Quantum bond vibrations in the hexaanion of buckminsterfullerene, C₆₀⁶⁻

In a Su–Schrieffer–Heeger model without Coulomb terms, 66 π electrons in all, each of spin ½, move on 60 carbon atoms, bonded along 1–2–3–4–5–6–7–8–9–10–11–12–13–14–15–16–17–18–19–20–21–22–23–24–25–26–27–28–2, 1–6, 1–30–31–32–33–34–35–36–37–38–18, 3–22, 4–60–11, 5–10, 7–31, 8–58–49–50–51–52–53–54–55–56–42–43–44–45–46–16, 9–48–49, 12–47–48, 13–45, 14–59–60, 15–20, 17–40–41–42, 19–24, 21–59, 23–28, 25–38, 26–35, 27–29–30, 29–34, 32–57–58, 33–53, 36–54, 37–39–40, 39–55, 41–46, 43–50, 44–47, 51–56, 52–57. The one-electron matrix h has −t on each of the 90 bonds, and each t is the coordinate of its own untruncated oscillator, with the potential (t − 1)²/κ and the quantum ω. In units of an unstrained bond's hopping, κ = 0.8 and ω = 0.1. Enclose the ground energy E, counted from the free oscillators' zero-point energy.

Bounds are rounded outwards (lower ones down, upper ones up), and both terms of a bond's energy are rounded so as to lower it. The tables' gaps come from the printed numbers.

At t = 1, det(x + h) = (x − 1)⁹(x + 2)⁴(x − 3)(x² + x − 1)⁵(x² + 3x + 1)³(x² − x − 3)⁵(x² + x − 4)⁴(x⁴ − 3x³ − 2x² + 7x + 1)³. The occupied Hückel levels are −3.000, −2.757, −2.757, −2.757, −2.303, −2.303, −2.303, −2.303, −2.303, −1.820, −1.820, −1.820, −1.562, −1.562, −1.562, −1.562, −1.000, −1.000, −1.000, −1.000, −1.000, −1.000, −1.000, −1.000, −1.000, −0.618, −0.618, −0.618, −0.618, −0.618, 0.139, 0.139, 0.139, which before rounding give −92.330. A Lewis structure that doubles 1–2, 3–22, 4–5, 6–7, 8–58, 9–10, 11–60, 12–13, 14–15, 16–17, 18–38, 19–20, 21–59, 23–24, 25–26, 27–28, 29–30, 31–32, 33–34, 35–36, 37–39, 40–41, 42–43, 44–47, 45–46, 48–49, 50–51, at t = 1.8, gives E ≤ −27·2.8 = −75.6.

At any geometry the electrons' energy is at least −tr|X| + 6μ, with X = h − μ, and tr|X| ≤ tr(A + XA⁻¹X)/2 for every matrix A > 0. That is quadratic in the t's, so H lies above a set of softened harmonic oscillators. For μ = 0 and a diagonal A, each atom adds −A/2. A bond gains −ct², with c the mean of 1/A on its two atoms, and its ground energy is −c/(1 − κc) + (ω/2)(√(1 − κc) − 1).
A = 2.5, as in McClelland's bound, gives E ≥ −60·1.25 − 90(0.5883 + 0.0088) = −128.739.

From above, relaxing the bonds to t = 1 + κp, with p the bond order, moves the levels to −4.23, −3.89, −3.89, −3.89, −3.25, −3.25, −3.25, −3.25, −3.25, −2.57, −2.57, −2.57, −2.20, −2.20, −2.20, −2.20, −1.41, −1.41, −1.41, −1.41, −1.41, −1.41, −1.41, −1.41, −1.41, −0.87, −0.87, −0.87, −0.87, −0.87, 0.19, 0.19, 0.19, at an elastic cost of 18.945. From the unrounded levels, that determinant gives E ≤ −111.274, and mixing in states with one phonon and one electron–hole pair gives E ≤ −111.622 (0.3 s). The unrounded levels' HOMO–LUMO gap goes from 0.243 to 0.343. The tables give upper minus lower bound relative to the upper bound's gain over Hückel, here 19.292. The choice A = |X|, with μ at the Fermi level, makes the inequality exact at one geometry. The first row is worked above, and the last bound is a separate certificate with a full matrix A.
A | E ≥ | gap
a number | −128.739 | 89%
|X| with every t ≈ 1.41 | no bound: the oscillators are unstable | undefined
|X| at the relaxed geometry | no bound: the oscillators are unstable | undefined
optimized (0.5 s) | −113.125 | 7.8%

The optimized A leaves frequencies of 0.54 to 0.84 times ω. Against the determinant it loses 1.851, 16% of that in the potential's minimum and 84% in zero-point energy, while the phonon admixture gains 0.348. Uncertified:
bonds | Hückel p | relaxed t | mean t in the lower bound
1–2, 3–4, 5–6, 7–8, 9–10, 11–12, 13–14, 15–16 and 22 more | 0.51 | 1.41 | 1.40
1–6, 1–30, 2–3, 2–28, 3–22, 4–5, 4–60, 5–10 and 52 more | 0.51 | 1.41 | 1.41

one change | range of relaxed t | E ≥, relaxed A | E ≥, optimized A | E ≤ | gap
ω = 0.03 | as above | unstable | −111.941 | −111.393 | 2.9%
ω = 0.3 | as above | unstable | −115.873 | −112.121 | 19%
ω = 0.5 | as above | unstable | −118.277 | −112.509 | 29%
ω = 1 | as above | unstable | −123.657 | −113.247 | 50%
κ = 0.1 | 1.05 | −95.016 | −94.996 | −94.762 | 9.6%
κ = 0.2 | 1.10 | −97.697 | −97.630 | −97.185 | 9.2%
κ = 0.3 | 1.15 | −100.378 | −100.241 | −99.601 | 8.8%
κ = 1.2 | 1.61 to 1.62 | unstable | −123.339 | −121.197 | 7.4%
κ = 1.5 | 1.76 to 1.77 | unstable | −130.991 | −128.363 | 7.3%